Second-order bounds on the double occupancy of H in HPF

HPF lies in the yz plane, with z pointing from P to F and H on the +y side. It has P–H = 1.44 Å, P–F = 1.63 Å and ∠HPF = 97°. Ĥ is the Coulomb Hamiltonian of 13 electrons (12 more are frozen) in 9 orbitals: 6a′² 7a′² 8a′² 2a″² 9a′² 10a′² 3a″¹ of Hartree–Fock (ROHF) in cc-pVDZ, and the 2 virtual combinations closest to the STO-3G space. Its rounded integrals define a finite-basis problem, not the continuum one. Energies are in Eh, with totals counted from E(ROHF) = −440.742 Eh. The spin-averaged Fock levels are 6a′ −1.592 (90% on F), 7a′ −0.839 (52% on P), 8a′ −0.678 (80% on F), 2a″ −0.660 (95% on F), 9a′ −0.627 (58% on F), 10a′ −0.435 (67% on P), 3a″ −0.155 (95% on P), 11a′ 0.321 (77% on P) and 12a′ 0.419 (55% on P). Percentages are uncertified weights of orbitals on atoms and, below, of vectors in excitations i → a of the ROHF determinant (only the largest are listed).

ψ is the lowest of 910 ²A″ states (in Cs), and A is the double occupancy of H, n↑n↓ in its atomic 1s orbital. Operators are projected on these states. Atomic orbitals are the valence STO-3G functions, projected on the active orbitals and Löwdin-orthogonalized. Enclose ⟨A⟩ in ψ with a width quadratic in the error of the trial states φ: configuration interaction truncated by excitation rank. A sharp floor under the second level may be used. Bounds are rounded outwards. Widths are taken from the printed bounds; other table entries, intermediate steps and diagnostics use unrounded values.

As exceptions, shares of the width and ratios quoted in the text come from the printed numbers. The bound s on the sine of φ's angle to ψ is rounded up.

On the ²A″ states, verified factorizations give A₋ = 0 ≤ A ≤ A₊ = 1. The second ²A″ level (85% 2a″ → 3a″), rounded down, is β = 0.295. A verified Cholesky factorization of Ĥ − β plus a rank-one term proves that only ψ lies below it (this step needs the whole matrix, and is not timed below). Let E and a be the means in φ, r = (Ĥ − E)φ, σ = ‖r‖ and f = (A − a)φ. By Temple and Eckart, the sine of φ's angle to ψ is at most s = σ/√(σ² + (β − E)²).

For x ⊥ φ, subtracting [Ĥ, |x⟩⟨φ| − |φ⟩⟨x|] from A leaves ⟨A⟩ unchanged since ψ is an eigenstate (the hypervirial theorem). In φ, the mean becomes a′ = a − 2⟨r, x⟩ and the spread ρ = ‖f − Kx‖, where K is Ĥ − E projected off φ. Splitting ψ along and across φ then puts ⟨A⟩ between a′ ∓ 2sρ + s²(A∓ − a′ ∓ 2σ‖x‖), and solving Kx ≈ f removes the term linear in s.

CISDT has E = −0.0392 and σ = 0.03519, so s = 0.03519/√(0.03519² + 0.3342²) ≈ 0.105. It has a = 0.2673, ‖f‖ = 0.4426 and ⟨r, f⟩ = 0.000923. On f, K has mean 0.90834 and root mean square 0.95899, so the best multiple is x = (0.90834/0.95899²) f = 0.988 f, with ρ = 0.4426×√(1 − (0.90834/0.95899)²) ≈ 0.142. With x minimizing ρ among m vectors f, Kf, …:
m | ms | ρ | ‖x‖ | a′ | 2sρ | lower | upper
0 | – | 0.443 | 0 | 0.2673 | 0.0927 | 0.17 | 0.37
1 | 7 | 0.142 | 0.437 | 0.2655 | 0.0297 | 0.232 | 0.304
2 | 23 | 0.0428 | 0.534 | 0.2657 | 0.00897 | 0.253 | 0.284
4 | 39 | 0.0168 | 0.548 | 0.2658 | 0.00352 | 0.258 | 0.278
8 | 61 | 0.00318 | 0.553 | 0.2658 | 0.000665 | 0.261 | 0.275
16 | 83 | 0.000145 | 0.553 | 0.2658 | 3.03×10⁻⁵ | 0.262 | 0.275
32 | 120 | 2.21×10⁻⁷ | 0.553 | 0.2658 | 4.64×10⁻⁸ | 0.262 | 0.275

At m = 8 the bounds are 0.2658 − 0.000665 − 0.0110×(0.266 + 0.039) and 0.2658 + 0.000665 + 0.0110×(0.734 + 0.039). The two terms in ρ are then 9.5% of the width, against 93% at m = 0. The last x is 38% 10a′ → 12a′, 19% 9a′ → 12a′ and 10% 7a′ → 12a′, and its largest contributions to a′ − a are −0.00029 (9a′² 10a′² → 11a′² 12a′²), −0.00012 (8a′ 9a′ 10a′² → 11a′² 12a′²) and −9.3×10⁻⁵ (7a′² 10a′² → 11a′² 12a′²).

Diagonalization gives 0.26578, from which these errors are counted. Each row uses the first m within 15% of its best width, and the last column divides its width by 0.0496, the distance from ROHF's 0.3154 to the uncertified true 0.2658 (A₋ or A₊ marks a bound no better than that):
φ | dimension | σ | s | error of a | of the last a′ | width at m = 0 | m used | lower | upper | relative width
ROHF | 1 | 0.240 | 0.632 | 0.050 | −0.0019 | 1.0 | 4 | A₋ | 0.71 | 14
CIS | 22 | 0.237 | 0.625 | 0.050 | −0.0020 | 1.0 | 4 | 0.01 | 0.70 | 14
CISD | 160 | 0.0552 | 0.164 | 0.0015 | 2.6×10⁻⁵ | 0.33 | 8 | 0.255 | 0.289 | 0.69
CISDT | 490 | 0.0352 | 0.105 | 0.0016 | 6.0×10⁻⁶ | 0.20 | 8 | 0.261 | 0.275 | 0.28
CISDTQ | 815 | 0.00539 | 0.0161 | 2.7×10⁻⁵ | 6.3×10⁻⁸ | 0.030 | 16 | 0.26570 | 0.26598 | 0.0056

From CIS to CISDTQ, s falls 39-fold, the plain width 33-fold and the corrected one 2500-fold. The ROHF value, 0.315398, is first excluded by CISD, and CISDTQ proves that correlation in this space lowers ⟨A⟩ by 0.04941 to 0.04970.

Changing P–F from 1.63 Å, with new orbitals, CISDTQ gives:
P–F | ROHF | range | s | m | ρ | a′ | lower | upper
1.40 Å | 0.337 | [0, 1] | 0.0088 | 16 | 0.00011 | 0.287025 | 0.287000 | 0.287082
1.90 Å | 0.3 | [0, 1] | 0.030 | 16 | 0.00014 | 0.25193 | 0.25169 | 0.25261
2.20 Å | 0.289 | [0, 1] | 0.046 | 16 | 0.00040 | 0.2450 | 0.2444 | 0.2467
2.60 Å | 0.281 | [0, 1] | 0.064 | 16 | 0.0013 | 0.2442 | 0.2430 | 0.2475

So ⟨A⟩ falls at each step up to 2.20 Å.